Closed-form bounds for a C₂₂H₁₆ hydrocarbon with four hexagons in the Hubbard model

The molecule is C₂₂H₁₆, with the SMILES C=Cc1ccc2c(c1)c(C=C)cc1ccc3ccccc3c12. Its 22 carbons, numbered in that order, have one π orbital each, and the 25 bonds are 1–2–…–8, 9–10–11, 12–13–…–22, 3–8, 6–22, 7–9, 9–12, 13–22 and 16–21. The Hamiltonian is H = −t Σ hᵢⱼ + U Σ nᵢ↑nᵢ↓, where hᵢⱼ = Σσ (c†ᵢσ cⱼσ + h.c.) hops along a bond. Here t = 1 and U = 4, so energies are in units of t.

We bracket E₀, the lowest energy of this finite lattice model with 22 π electrons, from the bond graph and its spectrum. Working figures are rounded, while bounds come from interval arithmetic.

Bounds are rounded outwards (lower ones down, upper ones up), and working figures to the nearest. Gaps and percentages come from the printed bounds.

The graph is bipartite, with the 11 atoms 1, 3, 5, 7, 10, 12, 14, 16, 18, 20 and 22 on one sublattice and 11 on the other, so by Lieb's theorem the ground state has spin 0. Its adjacency matrix A has no zero eigenvalues, and the eigenvalues are ±x, where y = x² solves y¹¹ − 25y¹⁰ + 264y⁹ − … − 64 = 0. So x = 2.5389, 2.2070, 1.9094, 1.6423, 1.5452, 1.2508, 1.0984, 1, 0.7835, 0.5986 and 0.4573. Dropping the repulsion gives E₀ ≥ −2Σx ≥ −30.063.

At half filling the repulsion equals 2Σ(nᵢ − 1)². Give each atom all of its repulsion and half of each hop. Its d neighbours act as one orbital with hopping √d/2, so that star's lowest energy is 1 − √(1 + d). With two of degree 1, 12 of degree 2 and eight of degree 3, E₀ ≥ −2×0.4143 − 12×0.7321 − 8×1.0000 = −17.6138.

Langer and Mattis's bound splits H − 22 by spin, into two copies of Tσ + Σsᵢ(nᵢσ − ½), where Tσ is one spin's hopping and sᵢ = 2nᵢ,−σ − 1 = ±1 is conserved. With s the diagonal matrix of those signs, each is at least −½tr√(A² + 1 − (As + sA)). Changing sign on one sublattice reverses only the last term, so by concavity it can be dropped:
E₀ ≥ 22 − tr√(A² + 1) ≈ 22 − 2(2.7287 + 2.4230 + 2.1554 + 1.9228 + 1.8406 + 1.6014 + 1.4854 + 1.4142 + 1.2704 + 1.1655 + 1.0996) = −16.2140, and the certified bound is E₀ ≥ −16.215.

For upper bounds, let the two spins fill the negative levels of −A with opposite staggered potentials ±Δ. At Δ = 1.5, with ω = √(x² + Δ²), each eigenvalue ±x contributes −x²/ω to the hopping energy and Δ/ω to the total staggered moment.

x | eigenvalues | ω | x²/ω | Δ/ω
2.5389 | 2 | 2.9489 | 2.1859 | 0.5087
2.2070 | 2 | 2.6685 | 1.8253 | 0.5621
1.9094 | 2 | 2.4281 | 1.5015 | 0.6178
1.6423 | 2 | 2.2242 | 1.2126 | 0.6744
1.5452 | 2 | 2.1535 | 1.1087 | 0.6965
1.2508 | 2 | 1.9531 | 0.8010 | 0.7680
1.0984 | 2 | 1.8592 | 0.6489 | 0.8068
1.0000 | 2 | 1.8028 | 0.5547 | 0.8320
0.7835 | 2 | 1.6923 | 0.3627 | 0.8864
0.5986 | 2 | 1.6150 | 0.2219 | 0.9288
0.4573 | 2 | 1.5682 | 0.1334 | 0.9565

The hopping energy is −21.1132, and the moment per atom is m = 0.74891. Each atom's double occupancy is (1 − mᵢ²)/4, and uneven moments only lower the total, so this spin-density wave's repulsion is at most 22(1 − m²) ≈ 9.6609, and E₀ ≤ −11.452. A self-consistent unrestricted determinant reaches −11.512, with |n↑ − n↓| = 0.87 (1, 11), 0.78 (12), 0.77 (2, 4, 8, 10, 14, 15, 17), 0.76 (5, 18, 19, 20), 0.68 (6, 7, 9, 22) and 0.67 (3, 13, 16, 21) on the atoms in brackets.

The free determinant Φ can also be mixed with Σ(nᵢ↑ − ½)(nᵢ↓ − ½)Φ. Φ's bond orders pᵢⱼ = (sign A)ᵢⱼ run from 0.410 on 2–3 to 0.908 on 1–2. Before rounding, they have Σp⁴ = 4.345 over all pairs and Σp³ = 6.196 over bonds. By Wick's theorem the new state has norm² v = (22 + 2×4.345)/16 = 1.918, and lies (30.063 + 2×6.196)/(4v) = 5.534 above Φ. This two-state mixture has about −8.063 + 2.767 − √(2.767² + 16v), and gives E₀ ≤ −11.488.

A product of singlets puts the six-electron ground state on the hexagons {3, 4, 5, 6, 7, 8} and {13, 14, 15, 16, 21, 22} (at most −3.6687 each) and the two-electron one on 1–2, 9–12, 10–11, 17–18 and 19–20 (2 − √8 = −0.8284 each). The other eight bonds average to zero, so E₀ ≤ −11.479.

With the unrestricted determinant, −16.215 ≤ E₀ ≤ −11.512, a gap of 41% of that state's binding energy from separate atoms. Redoing the closed-form constructions at other U, with Δ retuned (to 0, the free determinant, for U ≤ 2), gives:

U | E₀ ≥ | ≤ spin-density wave | ≤ two-state mixture | ≤ product of singlets | gap to the best of these
0.5 | −27.476 | −27.312 | −27.398 | −23.378 | 0.28%
1 | −25.200 | −24.562 | −24.890 | −21.009 | 1.2%
2 | −21.449 | −19.062 | −20.211 | −16.999 | 6.1%
8 | −10.510 | −6.100 | 5.284 | −6.456 | 63%
16 | −5.919 | −3.105 | 38.373 | −3.351 | 77%